Ground-space overlaps and the gap of a qutrit chain with a matrix-product ground state

On an infinite chain with the states |0⟩, |1⟩, |2⟩, Ω has amplitudes ⋯A(s₁)A(s₂)⋯, where
A(0) = [[0,3,0], [0,0,3], [0,0,0]]
A(1) = [[0,0,0], [2,0,0], [0,3,0]]
A(2) = [[1,0,0], [0,−1,0], [0,0,−2]]
In H = Σhᵢ, each h projects 3 adjacent sites on the kernel of their density matrix in Ω. Bound the bulk gap Δ.

All bounds are rounded outwards (lower ones down, upper ones up). Percentages come from the printed bounds.

The entries of A(s₁)A(s₂)A(s₃) give the 3-site states that occur in Ω:
(1,1): 6|012⟩ − 6|021⟩ + 6|201⟩ + |222⟩
(1,2): 27|001⟩ + 18|010⟩ + 3|022⟩ − 3|202⟩ + 3|220⟩
(1,3): −18|002⟩ − 9|020⟩ + 9|200⟩
(2,1): 18|011⟩ + 12|101⟩ + 2|122⟩ − 2|212⟩ + 2|221⟩
(2,2): −9|012⟩ − 18|021⟩ − 6|102⟩ + 6|120⟩ − 9|201⟩ − 6|210⟩ − |222⟩
(2,3): 27|010⟩ + 12|022⟩ + 18|100⟩ + 6|202⟩ + 3|220⟩
(3,1): 6|112⟩ − 6|121⟩ − 12|211⟩
(3,2): 27|101⟩ + 18|110⟩ + 3|122⟩ + 6|212⟩ + 12|221⟩
(3,3): −18|102⟩ − 9|120⟩ − 18|210⟩ − 8|222⟩
They span 9 of 27 dimensions. Products of length 2 span all 3×3 matrices and 3 sites have exactly 9 zero-energy states. So on any longer stretch those differ only by their end indices, and Ω is the infinite chain's only one.

Lower bounds. Let εₘ be the least nonzero level of m consecutive terms with open ends. Terms more than 2 apart commute, so their products are ≥ 0, and ‖h‖ ≤ 1. Squaring the block and adding its translates, as Knabe did, then gives Δ ≥ (mεₘ − 2²)/(m − 2), which no length below makes positive. A semidefinite program also finds a γ for which H² − γH splits into positive m-term pieces and positive distant products, so Δ ≥ γ.
m | largest matrix | εₘ ≥ | unknowns in the program | γ | seconds
3 | 51 | 0.3800 | 458 | 0.124 | 0.2
4 | 141 | 0.3836 | 4210 | 0.222 | 18
5 | 393 | 0.3982 | – | not run | 0.3

The transfer map E(X) = ΣA(s)XA(s)ᵀ is [[1,9,0], [4,1,9], [0,9,4]] on X₁₁,X₂₂,X₃₃, [[−1,9], [6,2]] on X₁₂,X₂₃ (likewise transposed) and −2 on X₁₃ (likewise transposed). From (x + 7)²(x + 2)²(x − 8)²(x − 13)(x² + 7x − 17) = 0 its top eigenvalue is λ = 13, with left eigenvector L = diag(1, 3, 3) and right R = diag(3, 4, 4). The next in modulus is −8.91, so the correlation length is 2.65.

Inner products of n-site ground states are entries of Eⁿ, here block by block:
E²: [[37,18,81], [8,118,45], [36,45,97]]; [[55,9], [6,58]]; 4
E³: [[109,1080,486], [480,595,1242], [216,1242,793]]; [[−1,513], [342,170]]; −8
They fix δ = ‖G_XY G_YZ − G_XYZ‖, where G projects on the zero-energy states of adjacent stretches X, Y, Z. Following Fannes, Nachtergaele and Werner, cover the chain by blocks XY of m terms, s = |X| = |Z| sites apart. Each is at least εₘ(1 − G), and those projectors add up to an operator with gap at least 1 − 2δ. Averaging over the s placements gives Δ ≥ (s/m)εₘ(1 − 2δ):
3+2+3 sites: δ ≤ 0.465, Δ ≥ (3/3)·0.3800·0.07 ≥ 0.0266
3+3+3 sites: δ ≤ 0.345, Δ ≥ (3/4)·0.3836·0.31 ≥ 0.0891
4+3+4 sites: δ ≤ 0.328, Δ ≥ (4/5)·0.3982·0.344 ≥ 0.109
Nachtergaele's martingale method instead sorts an excitation by the leftmost site Z at which it leaves the ground space. If YZ has n sites and m terms, X is infinite and δ√n < 1, then Δ ≥ εₘ(1 − δ√n)²/m:
∞+4+1 sites: δ ≤ 0.203, δ√5 ≤ 0.454, Δ ≥ 0.3800·0.546²/3 ≥ 0.0377
∞+5+1 sites: δ ≤ 0.135, δ√6 ≤ 0.331, Δ ≥ 0.3836·0.669²/4 ≥ 0.0429
∞+6+1 sites: δ ≤ 0.0909, δ√7 ≤ 0.241, Δ ≥ 0.3982·0.759²/5 ≥ 0.0458

One site has density matrix [[16,0,0], [0,16,0], [0,0,7]]/39. A single mode Σₓe^(ikx)(Oₓ − ⟨O⟩)Ω is orthogonal to Ω, so Δ is at most its energy f/S, where f and S are the Fourier sums over all x of ⟨O₀†HOₓ⟩ and of the connected Cₓ = ⟨O₀†Oₓ⟩. Cₓ and S come from unrounded values. Leaving out each O that repeats a bound:
O | ⟨O⟩ | C₀, C₁, C₂ | f | k | S | Δ ≤
|0⟩⟨0| | 16/39 | 368/1521, −148/1521, 0.00647 | 0.389 − 0.272 cos k − 0.0377 cos 2k | π | 0.527 | 1.19
|0⟩⟨1| | 0 | 16/39, 24/169, −48/2197 | 0.693 + 0.507 cos k − 0.0735 cos 2k | π | 32/429 | 1.51
|0⟩⟨2| | 0 | 7/39, 20/507, 4/507 | 0.235 − 0.00394 cos k − 0.0762 cos 2k | 0 | 107/325 | 0.471
|2⟩⟨0| | 0 | 16/39, 20/507, 4/507 | 0.826 + 0.0895 cos k − 0.139 cos 2k | 0 | 14/25 | 1.39
|2⟩⟨2| | 7/39 | 224/1521, 20/1521, −64/19773 | 0.3006 + 0.08285 cos k − 0.06677 cos 2k | π | 0.09571 | 1.58
Optimizing a plane wave of one tensor that replaces the A's on 1, 2, 3, 4 sites (18, 54, 162, 486 parameters, 1 s) gives Δ ≤ 0.249, 0.248, 0.247, 0.246 at k = π.

So 0.222 ≤ Δ ≤ 0.246, a width of 9.8% of the upper bound. Overlapping blocks reach 44% of the upper bound, and the martingale method 19%.